The three lowest ¹Pᵉ levels of H⁻, with the repulsion screened at κ = 0.2

Two electrons move in continuous space around a fixed nucleus of charge 1. In atomic units,
H = p₁²/2 + p₂²/2 − 1/r₁ − 1/r₂ + exp(−0.2r₁₂)/r₁₂.
The ¹Pᵉ sector has L = 1, even parity and symmetry in the positions of 1 and 2. It has no s orbitals, so its continuum starts at E∞ = −0.125, the 2p energy of H. Enclose its lowest levels E₁ ≤ E₂ ≤ E₃, relative to the binding energies Bₖ = E∞ − Eₖ, taking the bound on E₄ from a homotopy.

Bounds and the final ranges are rounded outwards (lower ends down, upper ends up), but Ritz values along the path to the nearest. Gaps, shortfalls and margins come from the printed numbers, unless stated otherwise.

The start. Dropping exp(−0.2r₁₂)/r₁₂ leaves the hydrogenic H(0), whose lowest ¹Pᵉ levels are at least −0.18056 (2p3p), −0.15625 (2p4p), −0.14500 (2p5p), −0.13889 (2p6p), −0.13521 (2p7p), −0.13282 (2p8p), −0.13118 (2p9p), −0.13000 (2p10p), −0.12914 (2p11p) and −0.12848 (2p12p).

The homotopy. H(t) = H(0) + t × exp(−0.2r₁₂)/r₁₂ increases with t, so a lower bound on a level holds for all later t. Each step picks a t at which level j is still under the known bound ρ on level j + 1, and bounds level j by Temple's inequality, Eⱼ ≥ ⟨H⟩ − σ²/(ρ − ⟨H⟩), for a function of 107 terms with variance σ². It starts from H(0)'s level 5, and rounds each bound down:
t | known | ⟨H(t)⟩ | σ² | new
1 | E₅ ≥ −0.13521 | −0.138013 | 1.16e-8 | E₄ ≥ −0.13802
So the index falls from 5 to 4, and that level's Ritz value at t = 1 is −0.13801.

The lowest Ritz values along the path, in the homotopy's space of 107 terms:
t | E₁ | E₂ | E₃ | E₄
0 | −0.18056 | −0.15625 | −0.14500 | −0.13889
0.25 | −0.17835 | −0.15539 | −0.14457 | −0.13864
0.5 | −0.17639 | −0.15461 | −0.14418 | −0.13842
0.75 | −0.17464 | −0.15390 | −0.14382 | −0.13821
1 | −0.17308 | −0.15326 | −0.14349 | −0.13801

Temple and Lehmann. Take the bound on E₄ as ρ = −0.13802. No level lies between E₃ and ρ, so (H − E₃)(H + 0.13802) ≥ 0. Any ψ with ⟨H⟩ < −0.13802 and variance σ² then gives E₃ ≥ ⟨H⟩ − σ²/(−0.13802 − ⟨H⟩). Temple's bound uses the third Rayleigh–Ritz function, and Lehmann's the function that maximizes the right-hand side, among
ψ = AP(Ω) exp(−0.5r₁ − 0.22r₂) + AP(Ω − 2) exp(−0.75r₁ − 0.75r₂) + (1 ↔ 2),
where wⱼ = xⱼ + iyⱼ, A = w₁z₂ − z₁w₂, and each P(n) is any polynomial of degree n in r₁, r₂, r₁₂ (absent for n < 0). The table gives the Ritz upper bound, that function's variance, the two lower bounds, and the gap from Lehmann to Ritz.
Ω | terms | Ritz | σ² | Temple | Lehmann | gap/B₃ | seconds
1 | 4 | −0.051 | 0.00607 | – | – | – | 0.05
2 | 10 | −0.120 | 0.00289 | – | – | – | 0.07
3 | 21 | −0.14256 | 1.60e-4 | −0.178 | −0.1496 | 0.38 | 0.2
4 | 38 | −0.143459 | 3.80e-6 | −0.14416 | −0.143513 | 0.0029 | 0.4
5 | 63 | −0.1434855 | 4.13e-7 | −0.143562 | −0.1434906 | 2.8e-4 | 0.9
6 | 97 | −0.14348649 | 4.01e-9 | −0.14348723 | −0.14348692 | 2.3e-5 | 2
7 | 142 | −0.143486501 | 1.16e-9 | −0.14348672 | −0.143486575 | 4.0e-6 | 3
8 | 199 | −0.1434865025 | 1.09e-10 | −0.143486523 | −0.143486513 | 5.7e-7 | 6
Up to Ω = 2 the Ritz value exceeds −0.13802, so no lower bound is given. At Ω = 3, by the unrounded values, Lehmann gives up about 3.2e-4 in ⟨H⟩ to cut σ² from 1.60e-4 to 3.07e-5. Interval arithmetic certifies −0.143486513 ≤ E₃ ≤ −0.1434865025, and the upper bound gives the scale B₃ ≈ 0.01849.

A certificate of 12 terms:
ψ = (1 − 0.255r₂ + 0.0294r₁₂ + 0.032r₂² − 0.00078r₂r₁₂ − 0.00122r₁₂² − 0.00183r₂³ + 0.0000359r₁₂³ + 0.0000342r₂⁴ + 0.000000978r₂²r₁₂² − 0.00000103r₂r₁₂³) A exp(−0.5r₁ − 0.22r₂) + (−0.0203r₂r₁₂) A exp(−0.75r₁ − 0.75r₂) + (1 ↔ 2)
has ⟨H⟩ ≈ −0.143438 and σ² ≈ 1.25e-6. Subtracting 1.25e-6/0.005418 gives E₃ ≥ −0.14367, which is 0.0099 B₃ short of the upper bound. Refitting without each term in turn, with unrounded coefficients, multiplies the shortfall by 4.3, 5.2, 3.7, 11, 1.2, 2.1, 30, 1.4, 59, 1.1, 1.1, 2.1.

Where the slack in E₃ is. By quadrature, each range of the larger distance holds these shares of the Ritz function's probability and variance:
max(r₁, r₂) | probability at Ω = 6 | σ² at Ω = 3 | σ² at Ω = 6
below 2 | < 0.1% | 7.0% | 6.7%
2 to 9 | 2.5% | 71.1% | 44.6%
9 to 40 | 39.1% | 19.2% | 42.8%
40 to 100 | 58.4% | 2.7% | 5.9%
above 100 | < 0.1% | < 0.1% | < 0.1%

Level 2. The lower bound on E₃, rounded down, now serves as ρ = −0.14349, with
ψ = AP(Ω) exp(−0.5r₁ − 0.28r₂) + AP(Ω − 2) exp(−0.75r₁ − 0.75r₂) + (1 ↔ 2).
Ω | terms | Ritz | σ² | Temple | Lehmann | gap/B₂ | seconds
1 | 4 | −0.126 | 0.00357 | – | – | – | 0.04
2 | 10 | −0.1516 | 2.30e-4 | −0.180 | −0.164 | 0.44 | 0.07
3 | 21 | −0.153221 | 6.76e-6 | −0.15392 | −0.153316 | 0.0034 | 0.2
4 | 38 | −0.1532599 | 6.39e-7 | −0.153326 | −0.1532664 | 2.3e-4 | 0.4
5 | 63 | −0.153261509 | 9.37e-9 | −0.15326247 | −0.15326203 | 1.8e-5 | 0.9
6 | 97 | −0.153261521 | 2.45e-9 | −0.15326178 | −0.15326163 | 3.9e-6 | 2
7 | 142 | −0.153261523 | 3.11e-10 | −0.153261555 | −0.153261542 | 6.7e-7 | 3
Up to Ω = 1 the Ritz value exceeds −0.14349, so no lower bound is given. At Ω = 2, by the unrounded values, Lehmann gives up about 6.9e-4 in ⟨H⟩ to cut σ² from 2.30e-4 to 9.11e-5. So −0.153261542 ≤ E₂ ≤ −0.153261523, and the upper bound gives the scale B₂ ≈ 0.02826.

A certificate of 11 terms:
ψ = (1 − 0.139r₂ + 0.0892r₁ + 0.0232r₁₂ + 0.0108r₂² − 0.0113r₁r₂ + 0.00231r₁r₁₂ − 0.000653r₁₂² + 0.000337r₁r₂² − 0.0000235r₂⁴ − 0.00000446r₁r₂²r₁₂) A exp(−0.5r₁ − 0.28r₂) + (1 ↔ 2)
has ⟨H⟩ ≈ −0.153248 and σ² ≈ 1.14e-6. Subtracting 1.14e-6/0.009758 gives E₂ ≥ −0.15337, which is 0.0038 B₂ short of the upper bound. Refitted without each term in turn, the shortfall grows by factors of 1.6, 1.7, 1.7, 11, 3.3, 1.8, 2.3, 4.0, 1.5, 40, 1.4.

Uncertified moments of three trial functions for E₂, where a cusp is the mean logarithmic slope of ψ/A at contact:
function | Ritz, Ω = 2 | Lehmann, Ω = 2 | Ritz, Ω = 7
⟨r₁⟩ = ⟨r₂⟩ | 13.00 | 12.52 | 15.27
⟨r₁₂⟩ | 21.95 | 21.05 | 26.19
⟨1/r₁₂⟩ | 0.05590 | 0.05935 | 0.04578
cusp in r₁ (Kato's value: −0.5) | −0.5318 | −0.5092 | −0.5000

Level 1. The lower bound on E₂, rounded down, now serves as ρ = −0.1533, with
ψ = AP(Ω) exp(−0.5r₁ − 0.37r₂) + AP(Ω − 2) exp(−0.75r₁ − 0.75r₂) + (1 ↔ 2).
Ω | terms | Ritz | σ² | Temple | Lehmann | gap/B₁ | seconds
0 | 1 | −0.151 | 0.00330 | – | – | – | 0.04
1 | 4 | −0.1717 | 2.55e-4 | −0.186 | −0.1774 | 0.12 | 0.05
2 | 10 | −0.17304 | 8.53e-6 | −0.17348 | −0.17316 | 0.0025 | 0.08
3 | 21 | −0.1730782 | 3.19e-7 | −0.173095 | −0.1730812 | 6.2e-5 | 0.2
4 | 38 | −0.173078992 | 6.72e-9 | −0.17307934 | −0.17307920 | 4.3e-6 | 0.5
6 | 97 | −0.1730790005 | 2.40e-10 | −0.173079013 | −0.1730790088 | 1.7e-7 | 2
Up to Ω = 0 the Ritz value exceeds −0.1533, so no lower bound is given. So −0.1730790088 ≤ E₁ ≤ −0.1730790005, and the upper bound gives the scale B₁ ≈ 0.04808.

A certificate of 10 terms:
ψ = (1 − 0.0907r₂ + 0.0391r₁ + 0.00422r₂² − 0.00308r₁r₂ + 0.0019r₂r₁₂ + 0.00191r₁r₁₂ − 0.0000588r₂r₁₂² + 0.00000498r₂⁴ + 0.000000554r₂r₁₂³) A exp(−0.5r₁ − 0.37r₂) + (1 ↔ 2)
has ⟨H⟩ ≈ −0.1730781 and σ² ≈ 3.43e-7. Subtracting 3.43e-7/0.0197781 gives E₁ ≥ −0.173096, which is 3.5e-4 B₁ short of the upper bound. Refitted without each term in turn, the shortfall grows by factors of 2.4, 2.3, 2.6, 3.1, 5.1, 24, 16, 4.4, 4.7, 1.4.

What mattered for E₁. With the space at Ω = 4 restricted in one way at a time, the unrounded bounds lie this far from the unrounded Ritz value at Ω = 6, in units of B₁:
restriction | terms | Ritz above | Lehmann below
full space | 38 | 1.6e-7 | 4.1e-6
without exp(−0.75r₁ − 0.75r₂) | 35 | 3.3e-7 | 5.1e-6
no r₁₂ in P | 17 | 0.0032 | 0.015
even powers of r₁₂ in P | 24 | 2.2e-4 | 0.0045
P linear in r₁₂ | 28 | 1.1e-4 | 0.0019
P quadratic in r₁₂ | 34 | 3.8e-6 | 8.3e-5

What the starting level buys:
start at t = 0 | steps in t | E₄ ≥ | margin over E₃'s upper bound, in B₃
E₄ ≥ −0.13889 | none | −0.13889 | 0.25
E₅ ≥ −0.13521 | 1 | −0.13802 | 0.30
E₆ ≥ −0.13282 | 1, 1 | −0.13802 | 0.30
E₇ ≥ −0.13118 | 1, 1, 1 | −0.13802 | 0.30
E₈ ≥ −0.13 | 1, 1, 1, 1 | −0.13802 | 0.30
E₉ ≥ −0.12914 | 1, 1, 1, 1, 1 | −0.13802 | 0.30
E₁₀ ≥ −0.12848 | 1, 1, 1, 1, 1, 1 | −0.13802 | 0.30

What follows. One unit of energy is about 27.211 eV, and the approximate values come from the lower ends. The last 2 columns show how far each lower bound falls short of the best upper one, divided by that level's scale.
k | Bₖ | ≈ Bₖ in eV | H(0) | Lehmann
1 | 0.0480790005 to 0.0480790088 | 1.31 | 0.16 | 1.7e-7
2 | 0.028261523 to 0.028261542 | 0.769 | 0.11 | 6.7e-7
3 | 0.0184865025 to 0.0184865130 | 0.503 | 0.082 | 5.7e-7
The fourth ¹Pᵉ level is bound by at most 0.014.